A few dressed operators in place of all of T1 and T2: 6 electrons in 7 orbitals of the molecule O=BC=S with its C–S bond stretched to 2.90 Å

The molecule CHBOS (SMILES O=BC=S), with its C–S bond stretched from 1.62 to 2.90 Å. Bond lengths in Å: O–B 1.19; B–C 1.53. We keep 6 electrons in 7 localized RHF/cc-pVDZ orbitals, and freeze the other 30. Filled in the mean field: 1 = σ(O–B), 2 = σ(B–C), 3 = π(O–B). Empty: 4 = p(C), 5 = π*(O–B), 6 = σ*(B–C), 7 = σ*(O–B).

H = Σ h_pq E_pq + ½ Σ (pq|rs)(E_pq E_rs − δ_qr E_ps), where E_pq = a_p†a_q + b_p†b_q, and a and b annihilate up and down electrons. Our bounds are for this finite model, defined by these rounded integrals, with h_pq = h_qp, (pq|rs) = (qp|rs) = (rs|pq) and all others zero. Repulsion integrals under 12 were replaced by their mean field. All energies are in millihartree.
h11 = −4053, h22 = −2749, h33 = −2950, h44 = −1783, h55 = −2389, h66 = −1746, h77 = −2152, h12 = 21, h16 = 22, h17 = −306, h26 = −183, h27 = 39, h34 = 84, h35 = −212, h45 = 104, h67 = 148
(11|11) = 896, (11|22) = 321, (11|33) = 659, (11|44) = 223, (11|55) = 531, (11|66) = 353, (11|77) = 665, (22|22) = 684, (22|33) = 294, (22|44) = 503, (22|55) = 395, (22|66) = 610, (22|77) = 342, (33|33) = 610, (33|44) = 215, (33|55) = 486, (33|66) = 311, (33|77) = 531, (44|44) = 622, (44|55) = 272, (44|66) = 488, (44|77) = 237, (55|55) = 493, (55|66) = 401, (55|77) = 477, (66|66) = 591, (66|77) = 360, (77|77) = 552
(13|13) = 100, (15|15) = 28, (17|17) = 133, (24|24) = 44, (25|25) = 30, (26|26) = 130, (27|27) = 16, (35|35) = 130, (37|37) = 36, (46|46) = 29, (56|56) = 30, (57|57) = 47, (67|67) = 14
(11|12) = −25, (11|16) = −22, (11|17) = 158, (11|26) = 64, (11|27) = −32, (11|34) = −45, (11|35) = 117, (11|67) = 51, (22|17) = −36, (22|26) = −42, (22|27) = 59, (22|34) = 23, (22|35) = −71, (22|67) = −18, (33|12) = −13, (33|17) = 110, (33|26) = 48, (33|27) = −24, (33|34) = −39, (33|35) = 130, (33|67) = 33, (44|17) = −18, (44|26) = −121, (44|27) = 41, (44|34) = 38, (44|35) = −39, (44|45) = 19, (44|67) = −30, (55|17) = 28, (55|26) = 70, (55|34) = −22, (55|35) = 16, (55|67) = 14, (66|17) = −34, (66|26) = −32, (66|27) = 44, (66|34) = 16, (66|35) = −63, (66|45) = 13, (66|67) = −13, (77|12) = −12, (77|17) = 85, (77|26) = 61, (77|27) = −20, (77|34) = −31, (77|35) = 57, (77|67) = 31
(12|17) = −13, (13|15) = 23, (13|25) = −17, (13|57) = 55, (15|37) = 28, (15|56) = 12, (17|26) = −12, (17|35) = 99, (17|67) = 15, (23|25) = −14, (23|56) = −14, (24|25) = −14, (24|46) = −32, (25|37) = 12, (25|56) = 28, (25|57) = −22, (26|27) = −17, (26|34) = −17, (26|35) = −18, (26|67) = 20, (34|35) = −14, (35|67) = 18, (37|56) = 14, (56|57) = −17

Can we bound the energy E of the lowest singlet to within 1 with a few well-chosen sums of cubic operators? The variational 2-RDM (two-electron reduced density matrix) lower bound, or bootstrap, is a semidefinite program. Its unknowns are the one- and two-body moments (expectation values), and it minimizes ⟨H⟩ under conditions that the true state meets. The moments that it finds, the minimizer, need not be those of any state. They can be taken real, and averaged over spin rotations and the changes of orbitals' signs that leave H unchanged. We start with the sum rules ⟨N⟩ = 6, ⟨E_pq N⟩ = 6⟨E_pq⟩ and ⟨S²⟩ = 0, and with ⟨O†O⟩ ≥ 0 for every O that removes two electrons (the P condition), adds two (Q) or moves one (G). The three-index conditions T1 and T2 are large, so we impose them only on a few chosen operators, such as eigenvectors of their matrices at the current minimizer. Each can give a separate inequality, or a row of a small matrix, which covers their combinations too. At each step we try further conditions, shortlist them by their results, and from that list keep the cheapest that meets the target, or else the cheapest that gains at least three quarters as much as the best.

For orbital 1, say, α1 = a1†a1, β1 = b1†b1, α1′ = 1 − α1, n1 = E11, m1 = 2 − n1, S1 is its spin, and z1 projects on zero occupation. A configuration lists the number of electrons in each orbital. The upper bound comes from a truncated configuration-interaction (CI) trial state, here multireference CISD (up to two electrons moved from 2220000 or 2200200), at −12471.00. Its main configurations, with their weights rounded down, are 2220000 95.3%, 2200200 1.9%, 1210101 0.55%, 2020020 0.38%, 2210100 0.37%, 2201100 0.33%. We build several such states with the help of full CI, which is affordable here, and pick one with a small error. Full CI also guides the search, by showing how much is left to gain. Numbers are computed in floating point unless they are called proved. Proved bounds are rounded outwards. Unproved energies and gains can be off by 1 in their last digit, as we round them so that they add up. Working uses the printed numbers, an expectation value given without working uses the unrounded moments, and a 0 may be a small number rounded.

Step 1. P, Q and G give −12477.23, which leaves a gap of 6.23. We show a few of the moments, rounded, in units of 10⁻⁴. We mostly pick ones that differ a lot from the trial state's, or that a test below depends on.
moment | meaning | trial state | minimizer
m3 | holes in π(O–B) | 616 | 775
m1n7 | holes in σ(O–B) times electrons in σ*(O–B) | 121 | 169
m2m3 | holes in σ(B–C) times holes in π(O–B) | 23 | 244
m2n5 | holes in σ(B–C) times electrons in π*(O–B) | 33 | 223
m3n7 | holes in π(O–B) times electrons in σ*(O–B) | 83 | 153
E71² | a pair from σ(O–B) to σ*(O–B) | −776 | −971
E51E73 | electrons from σ(O–B) to π*(O–B) and from π(O–B) to σ*(O–B) | 124 | −18
Against the trial state, the minimizer changes the terms of H that move no electrons by +13.1. Among the others, it saves most on moving a pair from σ(O–B) to σ*(O–B) (−2.6), then two electrons from σ(O–B) and π(O–B) to π*(O–B) and σ*(O–B) (−2.4), then a pair from σ(B–C) to σ*(B–C) (−1.6).
With K = n4 + n5 + n6 + n7 electrons excited, ⟨K(K − 1)⟩/⟨K⟩ would be 1 for double excitations alone. It is 0.95 in the trial state and 1.51 in the minimizer, whose excitations come in larger bunches.

Erdahl's T1 condition is ⟨O†O + OO†⟩ ≥ 0 for any sum O of products of three annihilators. The three-body terms cancel. T2 is like T1, but for products of a creator followed by two annihilators.
We count one eigenvector for each spin multiplet, and mark the quartets with a star. T1's lowest eigenvalues are −44, −42, −34, −31, −25, −24, −23, −20, −19, −18, −17, −17, −16*. T2's lowest eigenvalues are −73, −73, −64, −64, −55, −54, −53, −51, −49, −46, −45, −42, −41.

To find the numbered tests, we scan thousands of simple three-index inequalities at the minimizer, and pick a few that it breaks, favouring short ones with a large estimated gain.

(1) This tests the spins and occupations of σ(O–B), π(O–B) and σ*(O–B) with the T1 operators u = a1a3b7, v = a1b3a7 and w = b1a3a7, writing (u,v) for ⟨u†v + vu†⟩.
(u,u) = ⟨α1α3β7 + α1′α3′β7′⟩ = ⟨β7 + α1′α3′ − α1′β7 − α3′β7⟩ = 69 + 8 − 31 − 42 = 4
(v,v) = ⟨α1β3α7 + α1′β3′α7′⟩ = ⟨α7 + α1′β3′ − α1′α7 − β3′α7⟩ = 69 + 31 − 54 − 42 = 4
(w,w) = ⟨β1α3α7 + β1′α3′α7′⟩ = ⟨α7 + β1′α3′ − β1′α7 − α3′α7⟩ = 69 + 31 − 31 − 34 = 35
(u,v) = ⟨−a3†b7†b3a7⟩ = 8
(u,w) = ⟨−a1†b7†b1a7⟩ = −23
(v,w) = ⟨−a1†b3†b1a3⟩ = −23
For O = u + v + w, (O,O) = 4 + 4 + 35 + 2(8) + 2(−23) + 2(−23) = −33, which is impossible. The trial state gives 10.7. Mixing in 33/43.7 ≈ 76% of the trial state would repair it, so alone it can close at most that much of the gap.

T2′ extends T2 by letting each of its two squares add its own single annihilators, on any of the same orbitals, to O. Three sets in braces give the orbitals for each of O's three factors. Eigenvectors halfway to the trial state are taken at the mean of its moments and the minimizer's. Hastings's perturbative operators are [T, a_p] for empty p and [T†, a_p] for filled p, where T = ½ Σ (pi|qj) E_pi E_qj/(ε_i + ε_j − ε_p − ε_q), over filled i, j and empty p, q, has the double excitations of first-order perturbation theory, and ε is the diagonal of the Fock matrix.
A condition's cost is its number of Lagrange multipliers: one for an equation or inequality, and r(r + 1)/2 for each spin block with r rows, which makes 3724 for P, Q and G. Its gain is the rise in the bound when we add it and solve again.
To search for good orbitals for a type of condition, we estimate the gains of many choices, solve with up to three of the most promising, and list the best. Other candidates may just take the orbitals of a numbered test. In all we solve with 14 conditions, and list 12.
condition | cost | gain
lowest T1 eigenvector | 1 | 0.39
(1) alone | 1 | 0.33
11 lowest T1 eigenvectors as separate inequalities | 11 | 1.38
11 lowest T2 eigenvectors as separate inequalities | 11 | 1.37
11 lowest T1 eigenvectors as one matrix | 66 | 1.75
11 lowest T2 eigenvectors as one matrix | 66 | 1.62
11 lowest T2 eigenvectors halfway to the trial state as one matrix | 66 | 2.30
22 lowest T1 eigenvectors as one matrix | 196 | 2.36
22 lowest T2 eigenvectors as one matrix | 196 | 1.87
T2′ on the commutators [H, a_p] | 231 | 0.00
T2′ on the perturbative operators | 231 | 0.11
T2 on {2,3,6}†{2,3}{2,6} | 276 | 0.23
We keep the 11 lowest T2 eigenvectors halfway to the trial state as one matrix, and the gap falls to 3.93.

Step 2.
moment | meaning | trial state | minimizer
m3 | holes in π(O–B) | 616 | 758
n4 | electrons in p(C) | 112 | 186
z1 | σ(O–B) empty | 16 | 25
S1·S3 | spin correlation of σ(O–B) and π(O–B) | −24 | −32
E71² | a pair from σ(O–B) to σ*(O–B) | −776 | −913
⟨K(K − 1)⟩/⟨K⟩ is 1.14, against 0.95 in the trial state.

T1's lowest eigenvalues are −16, −14, −13, −13, −12, −11*, −10, −9.8, −9.4, −8.6, −8.3, −7.6, −6.5*. T2's lowest eigenvalues are −25, −22, −22, −20, −19, −18, −18, −17, −17, −16, −16, −16, −15. The lowest eigenvector of T2 begins 0.56 b2†b7b1 − 0.36 b5†b7b3 − 0.34 a5†b7a3 + 0.29 a2†b7a1 + 0.27 a2†a7b1. These terms carry 72% of its weight, and on their own give ⟨O†O + OO†⟩ = 76, so the small terms are what makes it negative.

(2) This tests the spins and occupations of σ(O–B), π(O–B) and σ*(O–B) with the T2 operators u = b1†a1a3 and v = b7†a3a7.
(u,u) = ⟨α1β1′α3 + α1′β1α3′⟩ = ⟨β1′ − α1′β1′ + α1′α3′ − β1′α3′⟩ = 52 − 25 + 8 − 29 = 6
(v,v) = ⟨α3α7β7′ + α3′α7′β7⟩ = ⟨α7 − α3′α7 + α3′β7 − α7β7⟩ = 63 − 27 + 35 − 29 = 42
(u,v) = ⟨a1†b7†b1a7⟩ = 23
For O = 2u − v, (O,O) = 4(6) + 42 − 4(23) = −26, which is impossible. The trial state gives 6.7. So alone it can close at most 26/32.7 ≈ 80% of the gap.

We solve with 12 conditions, and list 10.
condition | cost | gain
lowest T2 eigenvector | 1 | 0.48
(2) alone | 1 | 0.18
11 lowest T1 eigenvectors as separate inequalities | 11 | 0.76
11 lowest T2 eigenvectors as separate inequalities | 11 | 0.70
22 lowest T1 eigenvectors as separate inequalities | 22 | 0.83
11 lowest T1 eigenvectors as one matrix | 56 | 0.92
11 lowest T1 eigenvectors halfway to the trial state as one matrix | 56 | 1.12
11 lowest T2 eigenvectors as one matrix | 66 | 0.82
T2 on {1,2,7}†{3}{1,7} | 99 | 0.23
11 lowest T2 eigenvectors in one matrix with those kept | 253 | 0.95
We keep the 11 lowest T1 eigenvectors halfway to the trial state as one matrix, and the gap falls to 2.81.

Step 3. The unit is now 10⁻⁵.
moment | meaning | trial state | minimizer
m3 | holes in π(O–B) | 6158 | 7167
n4 | electrons in p(C) | 1123 | 1531
m1n5 | holes in σ(O–B) times electrons in π*(O–B) | 652 | 832
m1n7 | holes in σ(O–B) times electrons in σ*(O–B) | 1208 | 1427
E51E73 | electrons from σ(O–B) to π*(O–B) and from π(O–B) to σ*(O–B) | 1241 | 417
⟨K(K − 1)⟩/⟨K⟩ is 1.13, against 0.95 in the trial state.

T1's lowest eigenvalues are −114, −84, −71, −70, −66*, −56, −50*, −49, −47, −43, −36, −32, −31*. T2's lowest eigenvalues are −152, −150, −141, −138, −136, −130, −126, −123, −112, −111, −107, −107, −103*.

(3) This tests the spins and occupations of σ(O–B), π*(O–B) and σ*(O–B) with the T1 operators u = b1a5a7 and v = a1a5b7.
(u,u) = ⟨β1α5α7 + β1′α5′α7′⟩ = ⟨β1′ − β1′α5 − β1′α7 + α5α7⟩ = 491 − 266 − 238 + 98 = 85
(v,v) = ⟨α1α5β7 + α1′α5′β7′⟩ = ⟨α1′ − α1′α5 − α1′β7 + α5β7⟩ = 491 − 150 − 238 + 293 = 396
(u,v) = ⟨−a1†b7†b1a7⟩ = −237
For O = 2u + v, (O,O) = 4(85) + 396 + 4(−237) = −212, which is impossible. The trial state gives 94.

We solve with 12 conditions, and list 10.
condition | cost | gain
lowest T1 eigenvector | 1 | 0.12
T1 on {1}{5}{7} | 4 | 0.06
11 lowest T1 eigenvectors as separate inequalities | 11 | 0.31
11 lowest T2 eigenvectors as separate inequalities | 11 | 0.35
11 lowest T1 eigenvectors as one matrix | 48 | 0.37
11 lowest T2 eigenvectors as one matrix | 66 | 0.41
11 lowest T1 eigenvectors in one matrix with those kept | 196 | 0.52
22 lowest T2 eigenvectors as one matrix | 196 | 0.53
11 lowest T2 eigenvectors in one matrix with those kept | 253 | 0.54
T2 on {1,3,4,7}†{1}{3,5,7} | 378 | 0.07
We keep the 11 lowest T2 eigenvectors as one matrix, and the gap falls to 2.40.

Step 4.
moment | meaning | trial state | minimizer
m3 | holes in π(O–B) | 6158 | 6804
m1n5 | holes in σ(O–B) times electrons in π*(O–B) | 652 | 779
m1n7 | holes in σ(O–B) times electrons in σ*(O–B) | 1208 | 1394
m2m3 | holes in σ(B–C) times holes in π(O–B) | 235 | 734
E71E53 | electrons from σ(O–B) to σ*(O–B) and from π(O–B) to π*(O–B) | −13127 | −13639
Against the trial state, the minimizer changes the terms of H that move no electrons by +5.59. Among the others, it saves most on moving two electrons from σ(O–B) and π(O–B) to π*(O–B) and σ*(O–B) (−1.10), then a pair from σ(O–B) to σ*(O–B) (−1.01), then a pair from σ(B–C) to σ*(B–C) (−0.88).
⟨K(K − 1)⟩/⟨K⟩ is 1.10, against 0.95 in the trial state.

T1's lowest eigenvalues are −53, −52, −42, −35*, −34, −31, −28, −27, −24, −20*, −19, −19, −17. T2's lowest eigenvalues are −88, −87, −79, −78, −71, −71, −69*, −68, −67, −61, −57, −56, −54.

(4) This tests the amplitude for moving an electron from σ(B–C) to σ*(O–B) with the T1 operators u = a1a5a7, v = a1a3a7 and w = a1a2a5.
(u,u) = ⟨α1α5α7 + α1′α5′α7′⟩ = ⟨α1′ − α1′α5 − α1′α7 + α5α7⟩ = 491 − 151 − 470 + 128 = −2, which is already impossible
(v,v) = ⟨α1α3α7 + α1′α3′α7′⟩ = ⟨α7 + α1′α3′ − α1′α7 − α3′α7⟩ = 602 + 106 − 470 − 211 = 27
(w,w) = ⟨α1α2α5 + α1′α2′α5′⟩ = ⟨α5 + α1′α2′ − α1′α5 − α2′α5⟩ = 2873 + 57 − 151 − 163 = 2616
(u,v) = ⟨−a5†a3α1′ + a5†a3α7⟩ = −66 + 45 = −21
(u,w) = ⟨a7†a2α1′ − a7†a2α5⟩ = −12 − (−192) = 180
(v,w) = ⟨a3†a7†a5a2⟩ = 19
For O = 16u + 7v − w, (O,O) = 256(−2) + 49(27) + 2616 + 224(−21) − 32(180) − 14(19) = −7303, which is impossible. The trial state gives 4195. So alone it can close at most 7303/11498 ≈ 64% of the gap.

We solve with 11 conditions, and list 10.
condition | cost | gain
lowest T1 eigenvector | 1 | 0.02
lowest T2 eigenvector | 1 | 0.13
(4) alone | 1 | 0.02
11 lowest T1 eigenvectors as separate inequalities | 11 | 0.13
11 lowest T2 eigenvectors as separate inequalities | 11 | 0.25
11 lowest T1 eigenvectors as one matrix | 48 | 0.20
11 lowest T2 eigenvectors as one matrix | 56 | 0.33
T1 on {1}{3,5}{1,2,6,7} | 126 | 0.07
11 lowest T1 eigenvectors in one matrix with those kept | 196 | 0.27
11 lowest T2 eigenvectors in one matrix with those kept | 529 | 0.51
We keep the 11 lowest T2 eigenvectors in one matrix with those kept, and the gap falls to 1.89.

Step 5. The unit is now 10⁻⁴.
moment | meaning | trial state | minimizer
m3 | holes in π(O–B) | 616 | 644
n4 | electrons in p(C) | 112 | 132
m1n5 | holes in σ(O–B) times electrons in π*(O–B) | 65 | 73
m1n7 | holes in σ(O–B) times electrons in σ*(O–B) | 121 | 135
E71E53 | electrons from σ(O–B) to σ*(O–B) and from π(O–B) to π*(O–B) | −1313 | −1364

T1's lowest eigenvalues are −4.8, −4.1, −3.4, −3.1, −2.8, −2.3, −2.1, −2.1*, −1.8, −1.7*, −1.6, −1.4, −1.1. T2's lowest eigenvalues are −7.0, −6.1, −5.7, −5.5, −5.5, −5.3, −5.2, −5.0, −5.0, −4.7, −4.6*, −4.6, −4.3. The lowest eigenvector of T2 begins 0.27 a7†a7b3 + 0.24 a3†b3a3 + 0.21 b5†b5b3 − 0.21 a5†b5a5 + 0.21 b7†b7b3. These terms carry 26% of its weight, and on their own give ⟨O†O + OO†⟩ = 575.

(5) This tests the spins and occupations of σ(O–B), π*(O–B) and σ*(O–B) with the T1 operators u = a1b5a7 and v = b1a5a7.
(u,u) = ⟨α1β5α7 + α1′β5′α7′⟩ = ⟨α1′ − α1′β5 − α1′α7 + β5α7⟩ = 48 − 23 − 46 + 25 = 4
(v,v) = ⟨β1α5α7 + β1′α5′α7′⟩ = ⟨β1′ − β1′α5 − β1′α7 + α5α7⟩ = 48 − 23 − 21 + 10 = 14
(u,v) = ⟨−a1†b5†b1a5⟩ = 10
For O = 3u − 2v, (O,O) = 9(4) + 4(14) − 12(10) = −28, which is impossible. The trial state gives 23.5.

We solve with 11 conditions, and list 10.
condition | cost | gain
lowest T1 eigenvector | 1 | 0.04
lowest T2 eigenvector | 1 | 0.06
(5) with any coefficients | 3 | 0.03
11 lowest T1 eigenvectors as separate inequalities | 11 | 0.12
11 lowest T2 eigenvectors as separate inequalities | 11 | 0.16
11 lowest T1 eigenvectors as one matrix | 48 | 0.17
11 lowest T2 eigenvectors as one matrix | 56 | 0.18
11 lowest T1 eigenvectors in one matrix with those kept | 196 | 0.24
T2 on {1,3,5}†{1}{2,5,7} | 216 | 0.01
11 lowest T2 eigenvectors in one matrix with those kept | 906 | 0.31
We keep the 11 lowest T1 eigenvectors in one matrix with those kept, and the gap falls to 1.65.

Step 6.
moment | meaning | trial state | minimizer
m2 | holes in σ(B–C) | 153 | 169
n4 | electrons in p(C) | 112 | 130
m2m3 | holes in σ(B–C) times holes in π(O–B) | 23 | 45
E62² | a pair from σ(B–C) to σ*(B–C) | −1243 | −1297
E71E53 | electrons from σ(O–B) to σ*(O–B) and from π(O–B) to π*(O–B) | −1313 | −1360

T1's lowest eigenvalues are −2.1, −1.9, −1.8, −1.5, −1.4, −1.3, −1.0, −0.9*, −0.8, −0.8, −0.6*, −0.5*, −0.4. T2's lowest eigenvalues are −5.0, −4.7, −4.2, −3.9, −3.7, −3.7, −3.4, −3.3, −3.2, −3.1, −3.0, −3.0, −2.9. The lowest eigenvector of T2 begins 0.43 b5†b5b3 + 0.31 a5†b5a3 − 0.24 b4†b5b3 + 0.23 a3†b3a3 + 0.21 a4†b4a3. These terms carry 44% of its weight, and on their own give ⟨O†O + OO†⟩ = 587.

condition | cost | gain
lowest T2 eigenvector | 1 | 0.03
11 lowest T1 eigenvectors as separate inequalities | 11 | 0.05
11 lowest T2 eigenvectors as separate inequalities | 11 | 0.11
9 lowest T1 eigenvectors halfway to the trial state as one matrix | 31 | 0.06
11 lowest T1 eigenvectors as one matrix | 48 | 0.06
11 lowest T2 eigenvectors as one matrix | 66 | 0.15
11 lowest T1 eigenvectors in one matrix with those kept | 421 | 0.11
11 lowest T2 eigenvectors in one matrix with those kept | 947 | 0.24
We keep the 11 lowest T2 eigenvectors in one matrix with those kept, and the gap falls to 1.41.

We stop here, at our limit of six steps.

These six additions cost 1860, and fall short of the target. Leaving out each addition in turn would lose 0.00, 0.00, 0.00, 0.00, 0.22 and 0.24. For comparison, P, Q and G would leave 1.90 with all of T1 at a cost of 6958, or 0.56 with all of T2′ at a cost of 74781.

For the conditions that we kept, the Lagrange multipliers write H as a constant plus terms with nonnegative expectation values (a sum-of-squares certificate, too long to print). Rounding them and the trial state, checking in exact arithmetic and rounding the result outwards proves −12472.41 ≤ E ≤ −12470.99.
Evaluating the certificate in the trial state shows where the remaining gap is, rounded so as to add up: 0.12 in P, 0.05 in Q, 0.43 in G, 0.01 in step 2's addition, 0.21 in step 5's addition and 0.59 in step 6's addition. The other conditions have under 0.01 each. Full CI gives −12471.46, so 0.46 of the gap is the trial state's own error.